LiHe⁴⁺ at a bond length of 1, lowest π state: a moment bootstrap for the energy, and which identities to add

An electron moves around two fixed nuclei on the z axis: A, of charge 3, at z = −0.5, and B, of charge 2, at z = 0.5. Its distances are a from A and b from B. E is the lowest level with angular momentum 1 about the z axis. In atomic units, without the constant Coulomb energy between A and B,
  H = −∇²/2 + V, with V = −3/a − 2/b.
A large variational calculation gives E ≈ −2.56664 (computed), and the continuum for this symmetry starts at 0. The task is to prove a lower bound without a basis set.

Use the prolate spheroidal coordinates λ = a + b and μ = a − b, and let p = λ² − μ², so that λ ≥ 1, −1 ≤ μ ≤ 1 and V = 2μ/p − 10λ/p. The lowest state is unique and has no nodes beyond those that its symmetry forces, so it is χ times a function of λ and μ, where χ = x + iy. As ∇²χ = 0, ∇²(χf) = χΔf, where Δf = ∇²f + 2∇χ·∇f/χ. Then
  |∇λ|² = 4(λ² − 1)/p, |∇μ|² = 4(1 − μ²)/p, ∇λ·∇μ = 0, Δλ = 16λ/p, Δμ = −16μ/p.

Let ψ be the lowest state, ⟨X⟩ the mean of X with weight |ψ|², and g = ∇ ln(ψ/χ). For any function f, ⟨f(H − E)⟩ = 0, which after integrating by parts reads
  ⟨f|g|²/2 + f(V − E) − Δf/4⟩ = 0.
For any vector field Y, integrating by parts gives
  ⟨Y·g + div Y/2⟩ = 0,
where div includes the weight |χ|², so that div(h∇v) = ∇h·∇v + hΔv. Here Y and ∇f must stay bounded near the charges, have no jumps, and grow at most like a power, so that no boundary term is left. The bootstrap keeps a few of these identities, forgets that they come from a wave function, and allows any probability distribution of the configuration and of g that satisfies them. The bound is the lowest energy of any allowed distribution. An identity that this distribution already satisfies can't improve it alone. One that it violates may not either, if other distributions tie with it. To prove a bound, add the identities with multipliers, so that f and Y become sums. Completing the square in g gives
  ⟨f(V − E) − Δf/4 + div Y/2 − |Y|²/(2f)⟩ ≤ 0, provided that f ≥ 0.
So if the function in these brackets is nowhere negative with E₀ in place of E, then (E − E₀)⟨f⟩ ≥ 0, and E ≥ E₀. “Proved” means that this was verified rigorously for all configurations by Bernstein subdivision. Proved bounds are rounded down, and the gaps and their percentages come from the bounds and E as printed. Limits are for ε → 0⁺, and a vanishing probability can still add to a mean that is large there. The distributions are rounded, so they meet even the kept identities only to within about 3% of their terms.

Each round scans a list of 28 simple identities for single additions, taking each f with its matching Y. It also looks for groups, by adding all the identities up to some degree and, if they gain, dropping the least useful in turn. It sets aside additions that gain too little, are numerically doubtful, or would bring more than 6 new identities or 17 in all. Of the rest it keeps the one with the largest estimate of ln(old gap/new gap)/(n + 1), even if another has a better bound. Here n is the number of identities added, and the gap is to the computed E. Any other additions shown are picked afterwards, and only if their bounds are worse and don't nearly tie. The tests on the distributions also come afterwards, and play no part in the choice.

Start with (1) and (2):
  (1) f = 1: ⟨|g|²⟩/2 + 2⟨μ/p⟩ − 10⟨λ/p⟩ − E = 0.
  (2) Y = ∇λ: ⟨∇λ·g⟩ + 8⟨λ/p⟩ = 0.
With f = 1 and Y = 1.5∇λ, E ≥ −4.5 is proved, which leaves a gap of 1.9 to the computed E.
The allowed distribution with the lowest energy is about this one (computed), which no wave function has:
  probability 1 at λ = 1/ε + 1, μ = 0 (far away, in the midplane), with g = −1.5∇λ
  probability 1.5ε at λ = 1, μ = ε − 1 (at A), with g = −1.5∇λ

Round 1. Some of the candidate identities, tested on this distribution with E = −4.5:
  (3) Y = λ∇μ: ⟨λ∇μ·g⟩ − 8⟨λμ/p⟩ = 0.
    Here the left side is 0 + 6.00 ≈ 6.00.
  (4) Y = μ∇μ: ⟨μ∇μ·g⟩ + 2⟨1/p⟩ − 10⟨μ²/p⟩ = 0.
    Here the left side is 0 + 1.50 − 7.50 ≈ −6.00.
  (5) Y = ∇μ: ⟨∇μ·g⟩ − 8⟨μ/p⟩ = 0.
    Here the left side is 0 + 6.00 ≈ 6.00.
Adding identities to those kept so far would give (computed):
  (3): E ≥ −3.58
  (4): E ≥ −2.78
  (5): E ≥ −3.12
Keep (4). With f = 1 and Y = 1.13∇λ − 0.5μ∇μ, E ≥ −2.79 is proved, which leaves a gap of 0.22.
The allowed distribution with the lowest energy is about this one (computed), which no wave function has:
  probability 1 at λ = 2.22, μ = −0.49 (0.87 from A), with g = −1.13∇λ − 0.25∇μ

Round 2. Some of the candidate identities, tested on this distribution with E = −2.79:
  (3) as above.
    Here the left side is −0.36 + 1.86 ≈ 1.50.
  (6) f = λ: ⟨λ|g|²⟩/2 − 4⟨λ/p⟩ − 10⟨λ²/p⟩ + 2⟨λμ/p⟩ − E⟨λ⟩ = 0.
    Here the left side is 4.8 − 1.9 − 10.5 − 0.5 + 6.2 ≈ −1.9.
  (7) Y = λ∇λ: ⟨λ∇λ·g⟩ + 10⟨λ²/p⟩ − 2⟨1/p⟩ = 0.
    Here the left side is −8.4 + 10.5 − 0.4 ≈ 1.7.
  (5) as above.
    Here the left side is −0.162 + 0.836 ≈ 0.674.
Adding identities to those kept so far would give (computed):
  (3): E ≥ −2.638
  (6) and (7): E ≥ −2.777
  (5): E ≥ −2.614
Keep (5). With f = 1 and Y = 1.07∇λ + (0.27 − 0.26μ)∇μ, E ≥ −2.615 is proved, which leaves a gap of 0.048.
The allowed distribution with the lowest energy is about this one (computed), which no wave function has:
  probability 0.88 at λ = 2.3, μ = −0.33 (0.99 from A), with g = −1.07∇λ − 0.356∇μ
  probability 0.12 at λ = 2.3, μ = 1 (on the axis, 0.65 from B), with g = −1.07∇λ − 0.01∇μ

Round 3. Some of the candidate identities, tested on this distribution with E = −2.615:
  (3) as above.
    Here the left side is −0.496 + 0.517 ≈ 0.021.
  (8) Y = μ²∇μ: ⟨μ²∇μ·g⟩ + 4⟨μ/p⟩ − 12⟨μ³/p⟩ = 0.
    Here the left side is −0.023 − 0.112 − 0.262 ≈ −0.397.
  (9) Y = μ∇λ: ⟨μ∇λ·g⟩ + 8⟨λμ/p⟩ = 0.
    Here the left side is 0.516 − 0.517 ≈ −0.001.
  (10) f = μ: ⟨μ|g|²⟩/2 + 4⟨μ/p⟩ − 10⟨λμ/p⟩ + 2⟨μ²/p⟩ − E⟨μ⟩ = 0.
    Here the left side is −0.288 − 0.112 + 0.646 + 0.093 − 0.446 ≈ −0.107.
Adding identities to those kept so far would give (computed):
  (3): no gain (meaning under about 1% of what is left to gain)
  (8): E ≥ −2.607
  (9): no gain
  (9) and (10): E ≥ −2.608
Keep (8). With f = 1 and Y = 1.07∇λ + (0.27 − 0.256μ − 0.03μ²)∇μ, E ≥ −2.608 is proved, which leaves a gap of 0.041.
The allowed distribution with the lowest energy is about this one (computed), which no wave function has:
  probability 0.54 at λ = 2.3, μ = −0.53 (0.89 from A), with g = −1.07∇λ − 0.397∇μ
  probability 0.46 at λ = 2.3, μ = 0.39 (0.96 from B), with g = −1.07∇λ − 0.17∇μ

Round 4. Some of the candidate identities, tested on this distribution with E = −2.608:
  (10) as above.
    Here the left side is −0.230 − 0.089 + 0.511 + 0.088 − 0.279 ≈ 0.001.
  (9) as above.
    Here the left side is 0.408 − 0.409 ≈ −0.001.
  (6) as above.
    Here the left side is 4.5 − 1.8 − 10.4 − 0.1 + 6.0 ≈ −1.8.
  (7) as above.
    Here the left side is −8.3 + 10.4 − 0.4 ≈ 1.7.
  (11) f = λ²: ⟨λ²|g|²⟩/2 + 2⟨1/p⟩ − 10⟨λ²/p⟩ − 10⟨λ³/p⟩ + 2⟨λ²μ/p⟩ − E⟨λ²⟩ = 0.
    Here the left side is 10.4 + 0.4 − 10.4 − 24.0 − 0.2 + 13.8 ≈ −10.0.
  (3) as above.
    Here the left side is −0.402 + 0.409 ≈ 0.007.
Adding identities to those kept so far would give (computed):
  (9) and (10): no gain
  (6) and (7): E ≥ −2.601
  (9): no gain
  (7) and (11): E ≥ −2.576
  (3): no gain
Keep (7) and (11). Leaving one of them out would give, for example (computed):
  (11) alone: no gain
With f = 1 + 0.004λ² and Y = (0.9959 + 0.044λ)∇λ + (0.278 − 0.256μ − 0.02μ²)∇μ, E ≥ −2.5762 is proved, which leaves a gap of 0.0096.
The allowed distribution with the lowest energy is about this one (computed), which no wave function has:
  probability 0.49 at λ = 1.94, μ = −0.28 (0.83 from A), with g = −1.07∇λ − 0.343∇μ
  probability 0.32 at λ = 4.14, μ = −0.95 (1.6 from A), with g = −1.1∇λ − 0.471∇μ
  probability 0.19 at λ = 1.88, μ = 0.55 (0.67 from B), with g = −1.06∇λ − 0.13∇μ

Round 5. Some of the candidate identities, tested on this distribution with E = −2.5762:
  (9) as above.
    Here the left side is 1.42 − 0.71 ≈ 0.71.
  (6) as above.
    Here the left side is 5.5 − 1.8 − 10.5 − 0.2 + 6.8 ≈ −0.2.
Adding identities to those kept so far would give (computed):
  (9): E ≥ −2.5743
  (6): E ≥ −2.5731
Keep (6). With f = 1 − 0.029λ + 0.0052λ² and Y = (0.9713 + 0.021λ)∇λ + (0.2617 − 0.24μ − 0.025μ²)∇μ, E ≥ −2.5732 is proved, which leaves a gap of 0.0066.

Round 6. Some of the candidate identities:
  (12) Y = λ²∇λ: ⟨λ²∇λ·g⟩ + 12⟨λ³/p⟩ − 4⟨λ/p⟩ = 0.
  (13) f = λ³: ⟨λ³|g|²⟩/2 + 6⟨λ/p⟩ − 18⟨λ³/p⟩ − 10⟨λ⁴/p⟩ + 2⟨λ³μ/p⟩ − E⟨λ³⟩ = 0.
  (14) Y = λ³∇λ: ⟨λ³∇λ·g⟩ + 14⟨λ⁴/p⟩ − 6⟨λ²/p⟩ = 0.
Adding identities to those kept so far would give (computed):
  (9) and (10): no gain
  (12), (13) and (14): E ≥ −2.5713
  (13) and (14): no gain
  (3): no gain
Keep (12), (13) and (14). With f = 1 + 0.25λ − 0.091λ² + 0.01059λ³ and Y = (1.0758 + 0.2504λ − 0.094λ² + 0.012λ³)∇λ + (0.3304 − 0.303μ − 0.03μ²)∇μ, E ≥ −2.5715 is proved, which leaves a gap of 0.0049.
The allowed distribution with the lowest energy is about this one (computed), which no wave function has:
  probability 0.392 at λ = 1.96, μ = −0.52 (0.72 from A), with g = −1.06∇λ − 0.393∇μ
  probability 0.34 at λ = 3.6, μ = 0.4 (1.6 from B), with g = −1.09∇λ − 0.17∇μ
  probability 0.16 at λ = 1.58, μ = 0.39 (0.60 from B), with g = −1.06∇λ − 0.17∇μ
  probability 0.081 at λ = 3.7, μ = −0.4 (1.7 from A), with g = −1.09∇λ − 0.368∇μ
  probability 0.027 at λ = 5, μ = −1 (on the axis, 2.0 from A), with g = −1.14∇λ − 0.465∇μ
  probability 0.52ε³ at λ = 1/ε + 1, μ = 1 (far away, on the axis, on the side of B), with g = −1.13∇λ

Round 7. Some of the candidate identities, tested on this distribution with E = −2.5715:
  (3) as above.
    Here the left side is −0.391 + 0.368 ≈ −0.023.
  (15) f = μ²: ⟨μ²|g|²⟩/2 − 2⟨1/p⟩ + 10⟨μ²/p⟩ − 10⟨λμ²/p⟩ + 2⟨μ³/p⟩ − E⟨μ²⟩ = 0.
    Here the left side is 0.452 − 0.423 + 0.464 − 0.990 − 0.022 + 0.578 ≈ 0.059.
  (16) Y = μ²∇λ: ⟨μ²∇λ·g⟩ + 8⟨λμ²/p⟩ = 0.
    Here the left side is −0.821 + 0.792 ≈ −0.029.
  (17) Y = λμ∇λ: ⟨λμ∇λ·g⟩ + 10⟨λ²μ/p⟩ − 2⟨μ/p⟩ = 0.
    Here the left side is 0.192 − 0.760 + 0.047 ≈ −0.521.
  (18) Y = λ²∇μ: ⟨λ²∇μ·g⟩ − 8⟨λ²μ/p⟩ = 0.
    Here the left side is −0.880 + 0.608 ≈ −0.272.
  (19) Y = λμ∇μ: ⟨λμ∇μ·g⟩ + 2⟨λ/p⟩ − 10⟨λμ²/p⟩ = 0.
    Here the left side is 0.093 + 0.893 − 0.990 ≈ −0.004.
  (9) as above.
    Here the left side is 0.220 − 0.368 ≈ −0.148.
  (10) as above.
    Here the left side is −0.127 − 0.093 + 0.461 + 0.093 − 0.167 ≈ 0.167.
Adding identities to those kept so far would give (computed):
  (9): no gain
  (3), (15), (16), (17), (18) and (19): E ≥ −2.5698
  (9) and (10): E ≥ −2.5711
Keep (3), (15), (16), (17), (18) and (19). Leaving one of them out would give, for example (computed):
  (3), (15), (16), (17) and (18) alone: E ≥ −2.5700
  (3), (15), (16), (17) and (19) alone: E ≥ −2.5704
With f = 1 + 0.45λ − 0.146λ² + 0.033μ² + 0.015λ³ and Y = (1.14557 + 0.4284λ − 0.15λ² + 0.005λμ + 0.045μ² + 0.017λ³)∇λ + (0.2898 + 0.1λ − 0.278μ − 0.023λ² − 0.02λμ − 0.024μ²)∇μ, E ≥ −2.57 is proved, which leaves a gap of 0.0034.

With 17 identities, the gap is 0.17% of the first one, and 0.13% of the binding energy.